Two protons and three neutrons in the 0f7/2 shell with a delta force: bounds on the lowest I = 11/2, T = 1/2 level

Two protons and three neutrons occupy one j = 7/2 orbit, a finite basis of 16 states, as in the simplest model of ⁴⁵Ti on a ⁴⁰Ca core. In MeV,
H = −2 n₀ − 1.57 n₁ − 0.48 n₂ − 0.74 n₃ − 0.23 n₄ − 0.7 n₅ − 0.12 n₆ − 1.22 n₇,
where n_J counts the pairs of angular momentum J = 0, …, 7 (isospin 1 for even J, 0 for odd). The pair energies are those of an attractive contact force whose spin-triplet strength is 1.5 times its singlet strength, scaled and rounded. Bound E, the lowest of the ten levels with total spin I = 11/2 and isospin T = 1/2.

Bounds are rounded outwards (lower ones down, upper ones up), and the certificate's collected terms down. Gaps and percentages come from the printed numbers.

⟨H⟩ depends only on the mean n_J ≥ 0, so minimizing it under any conditions that every state obeys bounds E from below. There are 5·4/2 = 10 pairs, so E ≥ 10·(−2) = −20. Written as a sum over pairs, T² fixes Y = n₀ + n₂ + n₄ + n₆ at T(T + 1)/2 + 3·5·3/8 = 6. Likewise I² fixes X = 2 n₁ + 6 n₂ + 12 n₃ + 20 n₄ + 30 n₅ + 42 n₆ + 56 n₇ at I(I + 1) + 5·3·j(j + 1) = 143/4 + 945/4 = 272. These sum rules give −14.74, at n₀ = 34/7, n₆ = 8/7 and n₇ = 4.

The square of the rank-k multipole operator (k = 2, …, 7) can't be negative. Recoupled into pairs, it is G_k = 5 + 2 Σ R_k(J) n_J ≥ 0, with R_k(J) = −8(−1)^J{7/2 7/2 J; 7/2 7/2 k} (a 6j symbol). The isovector one (k ≥ 1) is G′_k = 15 + 2 (Σ_(J even) − 3 Σ_(J odd)) R_k(J) n_J ≥ 0. The SO(5) quasi-spin Casimir gives n₀ = [(5 − v)(17 − v)/4 + t(t + 1) − 3/4]/8 at seniority v and reduced isospin t. State counting allows (v, t) = (3, 3/2), (3, 1/2) and (5, 1/2), with n₀ = 5/4, 7/8 and 0, so n₀ ≤ 5/4.

Of these 14 inequalities the minimum violates six. Each step imposes the violated one that raises the bound most. Only the closest runners-up are named, and bounds come from the unrounded minima.
1. Imposing n₀ ≤ 5/4 gives E ≥ −9.47, at n₀ = 5/4, n₂ = 101/24, n₆ = 13/24 and n₇ = 4. In its place, G₇ (which was −4.7) would give −12.37, G₅ (which was −4.9) would give −12.56 and G′₁ (which was −13) would give −12.83.
2. G′₁ = 15 − (126 n₀ − 354 n₁ + 102 n₂ − 234 n₃ + 46 n₄ − 18 n₅ − 42 n₆ + 294 n₇)/63 is −12.6 there. Imposing G′₁ ≥ 0 gives E ≥ −9.30, at n₀ = 5/4, n₁ ≈ 0.920, n₂ = 181/64, n₆ = 123/64 and n₇ ≈ 3.08. In its place, G₇ (which was −1.4) would give −9.38.
Now all 14 hold. For a certificate, subtract the conditions with rounded multipliers, collect terms, and give all 10 pairs the lowest coefficient:
H ≥ H − 1.46 (5/4 − n₀) − 0.01385 G′₁ − 1.154 (Y − 6) − 0.00912 (X − 272)
≥ 7.3718 − 1.6663 n₀ − 1.6661 n₁ − 1.6663 n₂ − 0.9009 n₃ − 1.5563 n₄ − 0.9776 n₅ − 1.6663 n₆ − 1.6661 n₇
≥ 7.3718 − 10·1.6663 ≥ −9.30.
Leaving out one group at a time, the linear program falls to −10.61 without seniority and to −9.38 without the G′_k, and can spare the even-rank G_k or the odd-rank G_k.

Trial states in this sector bound E from above. One of greatest G₂, with n_J ≈ 0.91, 0.67, 1.91, 0.50, 1.35, 0.35, 1.83, 2.48, gives E ≤ −7.95. The best I = 11/2, T = 1/2 vector in 69 determinants (10 ms), with n_J ≈ 1.07, 0.65, 1.70, 0.48, 1.23, 0.55, 1.99, 2.32, gives E ≤ −8.07. The best vector's excess of 1.23 MeV over −9.30 comes from the certificate's terms (multiplier times value in the unrounded state), led by 0.6887·0.553 for n₅ (31%), 0.7654·0.477 for n₃ (30%), 1.46·0.177 for (5/4 − n₀) (21%), 0.11·1.23 for n₄ (11%) and 0.01385·5.30 for G′₁ (6%). The other 1% is rounding.

For O of the form a†a†a† (T1) or a†a†a (T2), the three-body terms of O†O + OO† ≥ 0 cancel, which leaves 37 matrix conditions on the n_J, of size ≤ 8. Step 2 violates nine, above all T2 at rank 1/2 and isospin 1/2. That one implies −92 n₀ − 77 n₁ + 12 n₂ + 136 n₃ + 137 n₄ + 5 n₅ − 62 n₆ + 58 n₇ ≥ 0, where step 2 has −92, and this cut alone gives −9.23. With all 37, a minimum (uncertified) has n_J ≈ 1.25, 1.11, 1.69, 0.005, 1.14, 0.20, 1.92, 2.68.
conditions | E ≥ | gap | time
sum rules | −14.74 | 283% | <1 ms
linear program | −9.30 | 52% | 1 ms
+ T1 | −9.30 | 52% | 20 ms
+ T2 | −8.97 | 38% | 50 ms
Gaps to the upper bound are shares of the 2.36 MeV of binding below −5.71, the mean energy of all T = 1/2 states. So −8.97 ≤ E ≤ −8.07 MeV, with the lower bound from the T2 row, whose own certificate isn't printed.

Nearby spins have these numbers of levels, two lower bounds and upper bound.
I | levels | linear program | + T1, T2 | E ≤
3/2 | 6 | −9.59 | −9.34 | −8.11
5/2 | 8 | −9.54 | −9.29 | −8.61
7/2 | 10 | −10.50 | −9.98 | −9.18
9/2 | 10 | −9.40 | −9.10 | −7.94
11/2 | 10 | −9.30 | −8.97 | −8.07
13/2 | 9 | −8.63 | −8.31 | −7.09
15/2 | 8 | −9.04 | −8.61 | −7.42
17/2 | 6 | −8.34 | −7.94 | −7.05
The lowest T = 1/2 level lies at or below −9.18. Run on all 14 possible spins, listed or not, the linear program leaves 3/2 ≤ I ≤ 11/2 for it, the least bound among the rest being −9.07 at I = 1/2. Adding T1 and T2 leaves I = 3/2, 5/2 or 7/2, the least bound among the rest being −9.10 at I = 9/2.